Keeping one direction of a positive remainder for a quadratic-plus-sextic potential in two dimensions

(a) A particle in two dimensions has H = −∇² + V with V = r⁶/2 + r²/4 (ħ²/2m = 1). E₀ is its lowest energy with angular momentum ℓ = 1. Compare V with a solvable potential, then improve that bound by the Cauchy–Schwarz inequality.
(b) As in (a), with ℓ = 2.
(c) As in (a), with ℓ = 3.

Bounds are rounded outwards (lower ones down, upper ones up). Percentages come from the rounded numbers as printed.

(a) Writing ψ = re^(iθ)f(r) makes f a radial function in 4 dimensions, with ∇²f = f″ + 3f′/r and weight r³.

With the harmonic potential V₀ = 25r²/4, H₀ has levels eₙ = (5/2)(4n + 4). It has φ = e^(−5r²/4) at energy e₀ = 10 and a gap Δ = 10 above it. The remainder P = V − V₀ + 8 is nonnegative,
  V − V₀ + 8 = r⁶/2 − 6r² + 8 = (r² − 2)²(r²/2 + 2) ≥ 0
and dropping it gives E₀ ≥ 10 − 8 = 2.

Keep instead P ≥ |Pφ⟩⟨Pφ|/⟨P⟩ and H₀ ≥ e₀ + Δ(1 − |φ⟩⟨φ|). Their sum exceeds e₀ by at least the lower eigenvalue δ of a 2 × 2 matrix on the span of φ and Pφ, with trace Δ + ⟨P²⟩/⟨P⟩ and determinant Δ⟨P⟩. Averaging over the normalized φ², ⟨rⁿ⁺²⟩/⟨rⁿ⟩ = (n + 4)/5, so ⟨r²⟩ = 4/5, ⟨r⁴⟩ = 24/25, ⟨r⁶⟩ = 192/125, ⟨r⁸⟩ = 384/125 and ⟨r¹²⟩ = 64512/3125. Then
  ⟨P⟩ = ⟨r⁶/2 − 6r² + 8⟩ = 96/125 − 24/5 + 8 = 496/125
  ⟨P²⟩ = ⟨r¹²/4 − 6r⁸ + 8r⁶ + 36r⁴ − 96r² + 64⟩ = 16128/3125 − 2304/125 + 1536/125 + 864/25 − 384/5 + 64 = 64928/3125
  trace = 10 + (64928/3125)/(496/125) = 11808/775 and determinant = 992/25
so E₀ ≥ 2 + δ = 2 + 5904/775 − √((5904/775)² − 992/25) > 5.333. From above, φ itself gives E₀ ≤ 2 + 496/125 = 746/125 = 5.968.

Take f = (1 + r²)φ with φ = e^(−3r²/2), so that f′/φ = −3r³ − r. Averaging over the normalized φ², ⟨rⁿ⁺²⟩/⟨rⁿ⟩ = (n + 4)/6, so ⟨r²⟩ = 2/3, ⟨r⁴⟩ = 2/3, ⟨r⁶⟩ = 8/9, ⟨r⁸⟩ = 40/27 and ⟨r¹⁰⟩ = 80/27. Then
  norm = ⟨r⁴ + 2r² + 1⟩ = 2/3 + 4/3 + 1 = 3
  kinetic = ⟨9r⁶ + 6r⁴ + r²⟩ = 8 + 4 + 2/3 = 38/3
  potential = ⟨r¹⁰/2 + r⁸ + 3r⁶/4 + r⁴/2 + r²/4⟩ = 40/27 + 40/27 + 2/3 + 1/3 + 1/6 = 223/54
and E₀ ≤ (38/3 + 223/54)/3 = 907/162 < 5.599.

So 5.333 ≤ E₀ ≤ 5.599, a gap of 4.8% of the height above the bottom of the well. Numerically (uncertified) E₀ ≈ 5.5540. On the same scale the lower bounds 2.000 and 5.333 miss it by 64% and 4.0%, and the upper bounds 5.968 and 5.599 by 7.5% and 0.81%. The projection recovers 94% of what dropping P lost.

(b) Writing ψ = r²e^(2iθ)f(r) makes f a radial function in 6 dimensions, with ∇²f = f″ + 5f′/r and weight r⁵.

With the harmonic potential V₀ = 25r²/4, H₀ has levels eₙ = (5/2)(4n + 6). It has φ = e^(−5r²/4) at energy e₀ = 15 and a gap Δ = 10 above it. The remainder P = V − V₀ + 8 is nonnegative,
  V − V₀ + 8 = r⁶/2 − 6r² + 8 = (r² − 2)²(r²/2 + 2) ≥ 0
and dropping it gives E₀ ≥ 15 − 8 = 7.

Averaging over the normalized φ², ⟨rⁿ⁺²⟩/⟨rⁿ⟩ = (n + 6)/5, so ⟨r²⟩ = 6/5, ⟨r⁴⟩ = 48/25, ⟨r⁶⟩ = 96/25, ⟨r⁸⟩ = 1152/125 and ⟨r¹²⟩ = 258048/3125. Then
  ⟨P⟩ = ⟨r⁶/2 − 6r² + 8⟩ = 48/25 − 36/5 + 8 = 68/25
  ⟨P²⟩ = ⟨r¹²/4 − 6r⁸ + 8r⁶ + 36r⁴ − 96r² + 64⟩ = 64512/3125 − 6912/125 + 768/25 + 1728/25 − 576/5 + 64 = 43712/3125
  trace = 10 + (43712/3125)/(68/25) = 32178/2125 and determinant = 136/5
so E₀ ≥ 7 + δ = 7 + 16089/2125 − √((16089/2125)² − 136/5) > 9.082. From above, φ itself gives E₀ ≤ 7 + 68/25 = 243/25 = 9.72.

Take f = (1 + r²)φ with φ = e^(−3r²/2), so that f′/φ = −3r³ − r. Averaging over the normalized φ², ⟨rⁿ⁺²⟩/⟨rⁿ⟩ = (n + 6)/6, so ⟨r²⟩ = 1, ⟨r⁴⟩ = 4/3, ⟨r⁶⟩ = 20/9, ⟨r⁸⟩ = 40/9 and ⟨r¹⁰⟩ = 280/27. Then
  norm = ⟨r⁴ + 2r² + 1⟩ = 4/3 + 2 + 1 = 13/3
  kinetic = ⟨9r⁶ + 6r⁴ + r²⟩ = 20 + 8 + 1 = 29
  potential = ⟨r¹⁰/2 + r⁸ + 3r⁶/4 + r⁴/2 + r²/4⟩ = 140/27 + 40/9 + 5/3 + 2/3 + 1/4 = 1319/108
and E₀ ≤ (29 + 1319/108)/(13/3) = 4451/468 < 9.511.

So 9.082 ≤ E₀ ≤ 9.511, a gap of 4.5% of the height above the bottom of the well. Numerically (uncertified) E₀ ≈ 9.4360. On the same scale the lower bounds 7.000 and 9.082 miss it by 26% and 3.8%, and the upper bounds 9.720 and 9.511 by 3.0% and 0.79%. The projection recovers 85% of what dropping P lost.

(c) Writing ψ = r³e^(3iθ)f(r) makes f a radial function in 8 dimensions, with ∇²f = f″ + 7f′/r and weight r⁷.

With the harmonic potential V₀ = 9r², H₀ has levels eₙ = 3(4n + 8). It has φ = e^(−3r²/2) at energy e₀ = 24 and a gap Δ = 12 above it. The remainder P = V − V₀ + 113/8 is nonnegative,
  V − V₀ + 113/8 = r⁶/2 − 35r²/4 + 113/8 = (1/2)r²(r² − 5/2)² + (5/2)(r² − 19/8)² + 3/128 ≥ 0
and dropping it gives E₀ ≥ 24 − 113/8 = 79/8.

Averaging over the normalized φ², ⟨rⁿ⁺²⟩/⟨rⁿ⟩ = (n + 8)/6, so ⟨r²⟩ = 4/3, ⟨r⁴⟩ = 20/9, ⟨r⁶⟩ = 40/9, ⟨r⁸⟩ = 280/27 and ⟨r¹²⟩ = 2240/27. Then
  ⟨P⟩ = ⟨r⁶/2 − 35r²/4 + 113/8⟩ = 20/9 − 35/3 + 113/8 = 337/72
  ⟨P²⟩ = ⟨r¹²/4 − 35r⁸/4 + 113r⁶/8 + 1225r⁴/16 − 3955r²/16 + 12769/64⟩ = 560/27 − 2450/27 + 565/9 + 6125/36 − 3955/12 + 12769/64 = 6307/192
  trace = 12 + (6307/192)/(337/72) = 51273/2696 and determinant = 337/6
so E₀ ≥ 79/8 + δ = 79/8 + 51273/5392 − √((51273/5392)² − 337/6) > 13.53. From above, φ itself gives E₀ ≤ 79/8 + 337/72 = 131/9 < 14.56.

Take f = (1 + 5r²/3)φ with φ = e^(−5r²/3), so that f′/φ = −50r³/9. Averaging over the normalized φ², ⟨rⁿ⁺²⟩/⟨rⁿ⟩ = 3(n + 8)/20, so ⟨r²⟩ = 6/5, ⟨r⁴⟩ = 9/5, ⟨r⁶⟩ = 81/25, ⟨r⁸⟩ = 1701/250 and ⟨r¹⁰⟩ = 10206/625. Then
  norm = ⟨25r⁴/9 + 10r²/3 + 1⟩ = 5 + 4 + 1 = 10
  kinetic = ⟨2500r⁶/81⟩ = 100
  potential = ⟨25r¹⁰/18 + 5r⁸/3 + 43r⁶/36 + 5r⁴/6 + r²/4⟩ = 567/25 + 567/50 + 387/100 + 3/2 + 3/10 = 3969/100
and E₀ ≤ (100 + 3969/100)/10 = 13969/1000 < 13.97.

So 13.53 ≤ E₀ ≤ 13.97, a gap of 3.2% of the height above the bottom of the well. Numerically (uncertified) E₀ ≈ 13.898. On the same scale the lower bounds 9.87 and 13.53 miss it by 29% and 2.6%, and the upper bounds 14.56 and 13.97 by 4.8% and 0.52%. The projection recovers 91% of what dropping P lost.